Boundary terms in a cluster bound for the Hubbard model on a chain with triangles, hexagons and four sites per cell at n = 1

Spin-½ electrons move on an infinite one-dimensional lattice with sites A, B, C and D in each cell. Each cell's bonds, with the far end's cell offset in brackets, are of four types:
  α: A–B, A–C
  β: B–D, C–D(1)
  γ: B–C(1)
  δ: C–B(1)
Coordination numbers are 2 for A and D, and 4 for B and C.

  H = −Σ_bonds t T_ij + Σ_sites U d_i,

with T_ij = Σ_σ (c†_iσ c_jσ + h.c.), n_i = n_i↑ + n_i↓ and d_i = n_i↑ n_i↓. Here t = 1 and U = 10. There is n = 1 electron per site, and e is the ground-state energy per site.

Take the cluster B0 A1 C1 B2 D2, with sites numbered 1 to 5 in that order. Sites are named by position, so B1 is site B of cell 1. Which equalities between the means of equivalent operators raise its lower bound on e most, starting from equal weights?

Bounds are rounded outwards (lower ones down, upper ones up). Gaps and percentages come from the printed numbers.

Averaging a ground state over the lattice's symmetries keeps its energy and gives equivalent terms equal means. The equivalent sites are B ~ C. So if a cluster operator h has the same total coefficient, for each type of term, as one cell of H − μ Σ n_i, then 4e − 4μ = ⟨h⟩, which is at least the lowest level λ of h over all sectors of particle number and Sᶻ. Each bound has its own best μ, and a cluster's means refer to a mixture of the lowest states of h with the right density. The cluster has the bonds α 23, β 35 45, γ 13, δ 34. Equal weights give
  h = −2 T_23 − (T_13 + T_34 + T_35 + T_45) + 10(d_2 + d_5) + (20/3)(d_1 + d_3 + d_4) − μ[(n_2 + n_5) + (2/3)(n_1 + n_3 + n_4)],
and e ≥ −0.6225 at μ ≈ 4.90. The largest sector has 100 states. Some of the means that should agree are (uncertified)
  d_1 0.015, d_3 0.094, d_4 0.028;
  T_35 0.213, T_45 0.866;
  n_1 1.002, n_3 1.011, n_4 0.987.

Upper bounds come from trial states. Uncorrelated sites, filled at random so as to minimize just the on-site terms, have energy 0. A Hartree–Fock state in a tripled cell (local spins up to 0.48, hardly any net spin) gives e ≤ −0.2520. Matrix-product states of bond dimension 16, 40 and 100 give e ≤ −0.3012, −0.3119 and −0.3168. A gap is the distance from a lower bound to −0.3168, relative to the energy 0.3168 gained over the uncorrelated sites.

If operators F and G are equivalent in the lattice, a multiple of F − G may be added to h, and the best one forces ⟨F⟩ = ⟨G⟩. We write S_i for the spin at i, X_ij = Σ_σ (c†_iσ c_jσ + h.c.) n_i,−σ and Y_ij = Σ_σ (c†_iσ c_jσ + h.c.)(n_i,−σ − n_j,−σ)². For the five types of operator whose means disagree most, among simple ones on up to three orbitals, imposing just the most violated relation gives
  n_3 T_45 − n_4 T_35, with mean 0.727: e ≥ −0.5796;
  S_3·S_5 − S_4·S_5, with mean 0.701: e ≥ −0.5685;
  n_4 S_3·S_5 − n_3 S_4·S_5, with mean 0.701: e ≥ −0.5687;
  Y_45 − Y_35, with mean 0.686: e ≥ −0.5761;
  T_45 − T_35, with mean 0.653: e ≥ −0.5806.
Each step below makes such trials and keeps the best, reoptimizing all coefficients. An arrow is a translation, and ~ another symmetry.
step | F | G | their sites | ⟨F⟩, ⟨G⟩ before | both after | lower bound | its rise as a share of the starting gap
1 | S_3·S_5 | S_4·S_5 | C1 D2 ~ B2 D2 | 0.013, −0.688 | −0.156 | −0.5685 | 18%
2 | n_1 d_3 | n_3 d_1 | B0 C1 ~ C1 B0 | 0.078, 0.003 | 0.041 | −0.5053 | 21%
3 | n_1 | n_3 | B0 ~ C1 | 1.049, 0.960 | 1.001 | −0.4901 | 5.0%
4 | X_31 | X_13 | C1 B0 ~ B0 C1 | 0.379, 0.255 | 0.275 | −0.4769 | 4.3%
5 | n_5 d_3 | n_5 d_4 | D2 C1 ~ D2 B2 | 0.062, 0.008 | 0.042 | −0.4493 | 9.0%
6 | X_43 | X_34 | B2 C1 ~ C1 B2 | 0.249, 0.150 | 0.169 | −0.4415 | 2.6%
7 | n_4 | n_1 | B2 → B0 | 1.031, 0.976 | 0.996 | −0.4260 | 5.1%
8 | X_54 | X_53 | D2 B2 ~ D2 C1 | 0.273, 0.161 | 0.200 | −0.4209 | 1.7%
9 | n_4 S_3·S_5 | n_3 S_4·S_5 | B2 C1 D2 ~ C1 B2 D2 | −0.197, −0.206 | −0.207 | −0.4201 | 0.3%

At step 5 the largest mismatch, 0.129 between Y_45 and Y_35, would have gained 0.0033, against 0.0276 for the one kept. Steps 1, 2, 4, 5, 6, 8 and 9 bring in operators that h did not contain. Rounded to three decimals, the final certificate, at μ = 4.585, adds to h
  −0.419(S_3·S_5 − S_4·S_5) + 6.378(n_1 d_3 − n_3 d_1) + 5.254(n_1 − n_3) + 0.514(X_31 − X_13) + 5.941(n_5 d_3 − n_5 d_4) + 0.081(X_43 − X_34) + 2.656(n_4 − n_1) + 0.367(X_54 − X_53) + 0.619(n_4 S_3·S_5 − n_3 S_4·S_5).
With 0, 1, 2, … electrons the lowest levels are about 0.00, −9.58, −16.06, −19.65, −20.020, −20.021, −20.020, −20.020, −19.77, −13.89, 3.32. The proved minimum gives e ≥ [−20.0206 + 4.585 × 4]/4 ≥ −0.4202. A separate certificate, not shown, has less rounded coefficients, and its own minimum over all particle numbers gives −0.4201.

Optimizing the weights of H's terms imposes 5 relations and gives −0.4202. Whole families, with P_ij = c†_i↑ c†_i↓ c_j↓ c_j↑ + h.c., S_ij = ½ c†_i σ c_j + h.c. (σ being the Pauli matrices) and R_kij = c†_k↑ c†_k↓ (c_i↓ c_j↑ + c_j↓ c_i↑) + h.c., add to that:
family | more relations | lower bound | share of that gap closed
+ Y_ij | 1 | −0.4180 | 2.1%
+ n_k S_i·S_j | 1 | −0.4188 | 1.4%
+ S_k·S_ij | 1 | −0.4190 | 1.2%
+ S_i·S_j | 1 | −0.4190 | 1.2%
+ X_ij | 4 | −0.4196 | 0.6%
+ P_ij | 1 | −0.4198 | 0.4%
+ n_k T_ij | 1 | −0.4199 | 0.3%
+ n_i d_j | 4 | −0.4200 | 0.2%
+ R_kij | 1 | −0.4200 | 0.2%
+ d_i d_j | 1 | −0.4201 | 0.1%
+ the families on up to two orbitals together | 13 | −0.4170 | 3.1%
+ the families on up to three orbitals together | 19 | −0.4153 | 4.7%
The first eight families' largest mismatches at the optimized weights are Y_45 0.369 against Y_35 0.342; n_4 S_3·S_5 −0.182 against n_3 S_4·S_5 −0.304; S_4·S_35 −0.019 against S_3·S_45 −0.050; S_3·S_5 −0.192 against S_4·S_5 −0.306; X_35 0.204 against X_45 0.188; P_35 0.018 against P_45 0.015; n_3 T_45 0.376 against n_4 T_35 0.366; n_1 d_3 0.042 against n_3 d_1 0.041.
The families d_k T_ij, d_k S_i·S_j and n_i n_j, with three relations in all, gain next to nothing alone and have no row. The last row took 0.2 s from a warm start, and the nine chosen relations reach 98% of its gain over their starting point.

The gap 0.0985 of the best bound splits among the terms of H by the difference of their uncertified means:
term | coefficient per site | mean in the bound | in the best trial state | part of the gap
d_i on A | 2.5 | 0.03221 | 0.02573 | −0.0162
d_i on B and C | 5 | 0.05236 | 0.03754 | −0.0741
d_i on D | 2.5 | 0.01976 | 0.01876 | −0.0025
T_ij on α bonds | −0.5 | 0.81657 | 0.50448 | 0.1560
T_ij on β bonds | −0.5 | 0.38037 | 0.40557 | −0.0126
T_ij on γ bonds | −0.25 | 0.48558 | 0.40081 | 0.0212
T_ij on δ bonds | −0.25 | 0.34858 | 0.24203 | 0.0266
These approximate parts add up to 0.0984.

Result: −0.4153 ≤ e ≤ −0.3168, a gap of 31%. The lower bound comes from adding the families on up to three orbitals together, by a separate certificate that is not shown. The best mean-field energy found, −0.2520, is too high by 0.0648 to 0.1633.